Hydrogen in a spherical cavity: Temple and Lehmann bounds

In atomic units, H = −½∇² − 1/r acts in the 3D continuum region r < 2, with ψ = 0 at r = 2. Enclose E, the second level with ℓ = 2. Levels are counted within that sector.

Bounds, including intermediate ones, are rounded outwards (lower ones down, upper ones up). Gaps and percentages come from the printed numbers.

If E < ρ ≤ E₃, the third level, then (H − E)(H − ρ) ≥ 0. That gives Temple's E ≥ ⟨H⟩ − variance/(ρ − ⟨H⟩) whenever ⟨H⟩ < ρ. Removing the wall at r = 2 lowers every level, to the Coulomb level n = 2 + 3 = 5, so E₃ ≥ −1²/(2·5²) = −0.02000. A share 0.054 of the kinetic energy holds −1/r above its level n = 3, −(1/18)/0.054. The other 0.946 sees the empty cavity, whose third level exceeds 18.98, so E₃ ≥ 0.946·18.98 − (1/18)/0.054 ≥ 16.92. The tangent 1/r ≤ (19/32)/r² + 8/19 turns the empty cavity's Bessel order 5/2 into 9/4. That function's third positive zero exceeds 11.972, so E₃ ≥ 11.972²/8 − 8/19 ≥ 17.49. Rounding down, take ρ = 17.4.

Put r = 2x and write the radial function as r² f(x). On 0 < x < 1,
  Hf = [−x f″ − 6f′ − 4f]/(8x).
The measure is x⁶ dx, and f needs f(1) = 0. The first three basis functions are
  f₁ = 1 − x,  Hf₁ = (1/4)/x + 1/2
  f₂ = x − x²,  Hf₂ = −(3/4)/x + 5/4 + ½x
  f₃ = x² − x³,  Hf₃ = −7/4 + (5/2)x + ½x²
i, j | ⟨fᵢ, fⱼ⟩ | ⟨fᵢ, Hfⱼ⟩ | ⟨Hfᵢ, Hfⱼ⟩
1, 1 | 1/252 | 5/336 | 151/1680
1, 2 | 1/360 | 23/2016 | 19/210
2, 2 | 1/495 | 1/105 | 1009/10080
1, 3 | 1/495 | 13/1440 | 367/4032
2, 3 | 1/660 | 127/15840 | 713/6720
3, 3 | 1/858 | 7/990 | 41/352

The 2×2 secular equation 336ε² − 5000ε + 12925 = 0 has roots 3.3304 and 11.551 (rounded up), so E ≤ 11.551. Lehmann's vector, which maximizes the Temple bound, is near
  f = 3f₁ − 2f₂ = 3 − 5x + 2x²,
  Hf = (9/4)/x − 1 − x,
with ⟨H⟩ = 1947/580 ≈ 3.35690 and variance 0.54676. Subtracting 0.54676/14.043 ≈ 0.03893 gives E ≥ 3.3179.
The 3×3 secular equation 112ε³ − 4180ε² + 38533ε − 86086 = 0 has roots 3.3291, 9.3812 and 24.612 (rounded up), so E ≤ 9.3812. Lehmann's vector is near
  f = 13f₁ − 32f₂ + 18f₃ = 13 − 45x + 50x² − 18x³,
  Hf = (109/4)/x − 65 + 29x + 9x²,
with ⟨H⟩ = 39455/4204 ≈ 9.3851 and variance 1.677. Subtracting 1.677/8.015 ≈ 0.2092 gives E ≥ 9.175.

More polynomials close the gap, which is given relative to Δ = E₃ − E ≈ 8.50:
functions | Ritz upper | Temple with Ritz's vector | Lehmann lower | gap/Δ | seconds
2 | 11.6 | −7.1 | 3.3 | 0.98 | 0.003
3 | 9.39 | 9.13 | 9.17 | 0.026 | 0.004
4 | 9.36 | 8.85 | 9.18 | 0.021 | 0.004
5 | 9.3145 | 9.3103 | 9.3122 | 2.7e-4 | 0.006
7 | 9.3141510 | 9.3141262 | 9.3141416 | 1.1e-6 | 0.007
9 | 9.314150436 | 9.314150370 | 9.314150417 | 2.2e-9 | 0.01

The lower bound that each floor gives, with three functions (the last is min Hψ/ψ for a polynomial with two nodes):
floor | ρ | Lehmann
free atom | −0.02 | no bound
shared kinetic energy | 16.92 | 9.164
inverse-square tangent | 17.49 | 9.180
local energy | 17.81 | 9.188
At ρ = 17.4, raising the lower bound from 9.17 to 9.314150417 closes 66% of the 3-function gap.

Local-energy bounds on the same level as the outer wall moves:
outer wall's r | lower | upper
1.4 | 19.6395 | 19.6396
1.8 | 11.6263 | 11.6264
2 | 9.3141 | 9.3142
2.6 | 5.3275 | 5.3276